Nine impenetrable particles of unequal masses

Point particles of masses 1, 3, 1, 1, 4, 1, 3, 3 and 4 keep that order in a hard box of length 1. H = −Σ(1/mᵢ)∂ᵢ², and ψ vanishes at every contact, so this is a billiard in a 9-simplex. Bound its ground energy E, in units of π².

Bounds are rounded outwards (lower ones down, upper ones up). Percentages come from the printed bounds.

Equal masses m are free fermions with E = 285/m, and adding mass lowers E, so 285/4 ≤ E ≤ 285.

Let s₀, …, s₉ be the gaps. Their product φ is positive, and its local energy Hφ/φ, whose minimum is a lower bound (Barta), is 2/(s₀s₁) + 2/(3s₁s₂) + 2/(s₂s₃) + 2/(s₃s₄) + 1/(2s₄s₅) + 2/(s₅s₆) + 2/(3s₆s₇) + 2/(3s₇s₈) + 1/(2s₈s₉). Apply AM–GM with the weights (8, 2, 6, 6, 2, 7, 3, 4, 4)/42. The resulting monomial is least at s = (8, 10, 8, 12, 8, 9, 10, 7, 8, 4)/84, so π²E ≥ 8×42³/(4⁴·6¹⁴·7¹⁴·8⁴²·9¹²·10²⁰·12¹⁶·16⁴)^(1/42), or E ≥ 100.5.

Dropping the kinetic energy of every (k + 1)-th particle turns it into a wall that may stand anywhere. A block between walls costs e/length², and by Hölder the blocks together cost at least (Σ∛e)³. Unequal blocks are triangles and tetrahedra, certified by finite elements. Their e and all cube roots are rounded down.

k | frozen particles | blocks' masses and e | cost
1 | 1, 3, 5, 7, 9 | (3) 1/3; (1) 1; (1) 1; (3) 1/3 | (0.693 + 1 + 1 + 0.693)³ ≥ 38.82
1 | 2, 4, 6, 8 | (1) 1; (1) 1; (4) 1/4; (3) 1/3; (4) 1/4 | (1 + 1 + 0.629 + 0.693 + 0.629)³ ≥ 61.67
2 | 1, 4, 7 | (3, 1) 3.111; (4, 1) 2.812; (3, 4) 1.450 | (1.459 + 1.411 + 1.131)³ ≥ 64.04
2 | 2, 5, 8 | (1) 1; (1, 1) 5; (1, 3) 3.111; (4) 1/4 | (1 + 1.709 + 1.459 + 0.629)³ ≥ 110.3
2 | 3, 6, 9 | (1, 3) 3.111; (1, 4) 2.812; (3, 3) 5/3 | (1.459 + 1.411 + 1.185)³ ≥ 66.67
3 | 1, 5, 9 | (3, 1, 1) 10.12; (1, 3, 3) 7.330 | (2.163 + 1.942)³ ≥ 69.17
3 | 2, 6 | (1) 1; (1, 1, 4) 9.474; (3, 3, 4) 4.237 | (1 + 2.115 + 1.618)³ ≥ 106.0
3 | 3, 7 | (1, 3) 3.111; (1, 4, 1) 10.34; (3, 4) 1.450 | (1.459 + 2.178 + 1.131)³ ≥ 108.3
3 | 4, 8 | (1, 3, 1) 10.83; (4, 1, 3) 6.515; (4) 1/4 | (2.212 + 1.867 + 0.629)³ ≥ 104.3

Each particle moves in k of its k + 1 rows, so E ≥ 38.82 + 61.67 ≥ 100.4, E ≥ (64.04 + 110.3 + 66.67)/2 ≥ 120.5 and E ≥ (69.17 + 106.0 + 108.3 + 104.3)/3 ≥ 129.2. From above, try Πsᵃ, with a power a for each gap.

gap | adjacent Σ1/m | a | Σ(1/m)/(2a − 1) | mean s
s₀ | 1 | 3/2 | 1/2 | 4/38.5 = 0.104
s₁ | 1 + 1/3 = 4/3 | 3/2 | 2/3 | 4/38.5 = 0.104
s₂ | 1/3 + 1 = 4/3 | 3/2 | 2/3 | 4/38.5 = 0.104
s₃ | 1 + 1 = 2 | 7/4 | 4/5 | 4.5/38.5 = 0.117
s₄ | 1 + 1/4 = 5/4 | 3/2 | 5/8 | 4/38.5 = 0.104
s₅ | 1/4 + 1 = 5/4 | 3/2 | 5/8 | 4/38.5 = 0.104
s₆ | 1 + 1/3 = 4/3 | 3/2 | 2/3 | 4/38.5 = 0.104
s₇ | 1/3 + 1/3 = 2/3 | 5/4 | 4/9 | 3.5/38.5 = 0.091
s₈ | 1/3 + 1/4 = 7/12 | 5/4 | 7/18 | 3.5/38.5 = 0.091
s₉ | 1/4 | 1 | 1/4 | 3/38.5 = 0.078

With Σ(2a + 1) = 38.5 and the fourth column's sum, Dirichlet's integral gives π²E ≤ 37.5×36.5×(169/30)/4. A polynomial factor improves on it:

degree | terms | E ≤ | excess over 129.2 | time
0 | 1 | 195.4 | 51% | 7 ms
1 | 10 | 191.3 | 48% | 8 ms
2 | 55 | 177.4 | 37% | 10 ms
3 | 220 | 172.6 | 34% | 70 ms

So 129.2 ≤ E ≤ 172.6, where the lower bound is that of k = 3. The last trial state has the mean gaps (0.098, 0.108, 0.110, 0.126, 0.108, 0.106, 0.108, 0.087, 0.083, 0.066).